Ground-state bootstrap of a pair of quartic oscillators

On the whole of ℝ², with ħ = 1, H = ½(p_x² + p_y²) + V and
  V = 0.5(x⁴ + y⁴) + 3xy + x.
Bound the ground energy E₀ on both sides.

Bounds, including derived ones, are rounded outwards (lower ones down, upper ones up). Widths, growth factors and percentages come from the printed numbers, and keep two significant digits.

Expanded, V = 0.5x⁴ + 0.5y⁴ + 3xy + x. The partial derivatives of V are
  V_x = 2x³ + 3y + 1
  V_y = 2y³ + 3x
Stationarity, ⟨[H, O]⟩ = 0, gives
  O = xp_x: ⟨p_x²⟩ = 2⟨x⁴⟩ + 3⟨xy⟩ + ⟨x⟩
  O = yp_y: ⟨p_y²⟩ = 2⟨y⁴⟩ + 3⟨xy⟩
  O = p_x: 2⟨x³⟩ + 3⟨y⟩ + 1 = 0
  O = p_y: 2⟨y³⟩ + 3⟨x⟩ = 0
So E₀ = ⟨ε⟩, with ε = 1.5x⁴ + 1.5y⁴ + 6xy + 1.5x.

Every state has ⟨O†O⟩ ≥ 0, and the ground state also has ⟨O†[H, O]⟩ ≥ 0, as O cannot lower its energy. For O = ∂_x + W, with a polynomial W, these are ⟨P⟩ ≥ 0 and ⟨N⟩ ≥ 0, where
  P = xV_x + W² − W_x, N = ½V_xx − 2WV_x + 0.5|∇W|², and likewise in the other variables.

From below:
  O = ∂_x + 1.6 + 1.1x + 1.1y − 0.6x² − 0.3y²: P₁ = 2.36x⁴ + 0.36x²y² + 0.09y⁴ − 1.32x³ − 1.32x²y − 0.66xy² − 0.66y³ − 0.71x² + 5.42xy + 0.25y² + 5.72x + 3.52y + 1.46
  O = ∂_y − 1.2 + 1.2x + 1.3y + 0.5x² + 0.4y²: P₂ = 0.25x⁴ + 0.4x²y² + 2.16y⁴ + 1.2x³ + 1.3x²y + 0.96xy² + 1.04y³ + 0.24x² + 6.12xy + 0.73y² − 2.88x − 3.92y + 0.14
  ε − 0.5P₁ − 0.5P₂ = 0.195x⁴ − 0.38x²y² + 0.375y⁴ + 0.06x³ + 0.01x²y − 0.15xy² − 0.19y³ + 0.235x² + 0.23xy − 0.49y² + 0.08x + 0.2y − 0.8
This equals −1.18 + vᵀGv, where the positive pivots of G's Gaussian elimination show that it is a sum of squares:
  v = (y², x², y, x, 1), G = [0.375, −0.19, −0.095, −0.075, −0.303; −0.19, 0.195, 0.005, 0.03, 0.0498; −0.095, 0.005, 0.116, 0.115, 0.1; −0.075, 0.03, 0.115, 0.1354, 0.04; −0.303, 0.0498, 0.1, 0.04, 0.38], pivots ≈ 0.38, 0.099, 0.073, 0.0027, 0.019
Hence E₀ ≥ −1.18.

From above:
  O = ∂_x + 2.3x + 0.3y: N₃ = −9.2x⁴ − 1.2x³y + 3x² − 13.8xy − 1.8y² − 4.6x − 0.6y + 2.69
  O = ∂_y + 0.3x + 2.5y: N₄ = −1.2xy³ − 10y⁴ − 1.8x² − 15xy + 3y² + 3.17
  −ε − 0.2N₃ − 0.2N₄ + 0.1V_y = 0.34x⁴ + 0.24x³y + 0.24xy³ + 0.5y⁴ + 0.2y³ − 0.24x² − 0.24xy − 0.24y² − 0.28x + 0.12y − 1.172
This equals −1.7 + vᵀGv:
  v = (y², xy, x², y, x, 1), G = [0.5, 0.12, −0.12, 0.1, 0.08, −0.23; 0.12, 0.24, 0.12, −0.08, 0.081, −0.17; −0.12, 0.12, 0.34, −0.081, 0, −0.21; 0.1, −0.08, −0.081, 0.22, 0.05, 0.06; 0.08, 0.081, 0, 0.05, 0.18, −0.14; −0.23, −0.17, −0.21, 0.06, −0.14, 0.528], pivots ≈ 0.50, 0.21, 0.21, 0.15, 0.12, 0.043
Hence E₀ ≤ 1.7.

Give weight 1 to x and y and weight 2 to each momentum. Both conditions, for all O up to a total weight, and stationarity, for products of two such O, form a semidefinite program in the moments. Its least and greatest ⟨H⟩ bound E₀, and its duals are checked exactly. The width between the bounds is relative to the zero-point energy, E₀ − min V ≈ 2.93.

constraints | free moments | lower | upper | width | seconds
⟨V⟩ with position moments only | 14 | −3.5330 | none | — | 0.01
weight 2, without ⟨O†[H, O]⟩ ≥ 0 | 11 | −1.05 | none | — | 0.01
weight 2 (8 operators) | 17 | −1.05 | 1.14 | 0.75 | 0.03
weight 3 (16 operators) | 35 | −0.6020 | 0.47 | 0.37 | 0.07
weight 4 (30 operators) | 52 | −0.59985 | −0.565 | 0.012 | 0.4
weight 5 (50 operators) | 85 | −0.59970908 | −0.5996988 | 3.5×10⁻⁶ | 2
weight 6 (80 operators) | 115 | −0.59970839 | −0.59970837 | 6.8×10⁻⁹ | 8

Trial states give E₀ ≤ −0.535 (Hartree product) and E₀ ≤ −0.59970838 (44 oscillator states a variable). The bootstrap's upper bound passes the first at weight 4.

With constraints left out at weight 5, each bound's distance from the opposite end of the best interval, [−0.59970839, −0.59970838], grows by the factor in brackets:

restriction | lower | upper
no product of two momenta | −0.599738 (×42) | −0.559 (×4200)
no O above weight 2 mixes variables | −0.59985 (×200) | −0.556 (×4600)
⟨O†[H, O]⟩ ≥ 0 only to weight 4, stationarity kept | −0.59985 (×200) | −0.565 (×3600)
⟨O†O⟩ only to weight 4 | −0.5997117 (×4.7) | −0.59891 (×83)
no O of weight 5 acts on x | −0.599732 (×34) | −0.5966 (×320)

The same constraints bound other means. The further columns are uncertified.

mean of | certified at weight 5 | a loose optimum at weight 2, without ⟨O†[H, O]⟩ ≥ 0 | Hartree product state
x | [−1.11484, −1.11481] | −0.13 | −1.14
y | [1.01484, 1.01488] | 0.043 | 1.04
x² | [1.44230, 1.44233] | 1.50 | 1.47
y² | [1.24822, 1.24825] | 1.50 | 1.28
xy | [−1.18308, −1.18305] | −1.29 | −1.19
x⁴ | [3.02982, 3.02988] | 2.33 | 3.08
p_x² | [1.39567, 1.39571] | 0.66 | 1.45

The covariance of x and y is in [−0.05173, −0.05162], so they are anticorrelated. A Gaussian with variances 0.17 and 0.18, centred at (−1.1, 1), gives E₀ ≤ −0.489, above the best upper bound by 3.8% of the zero-point energy. The harmonic approximation min V + ½Σω, with min V ≈ −3.533 and ω ≈ 2.66, 3.63, gives −0.388, which is provably too high.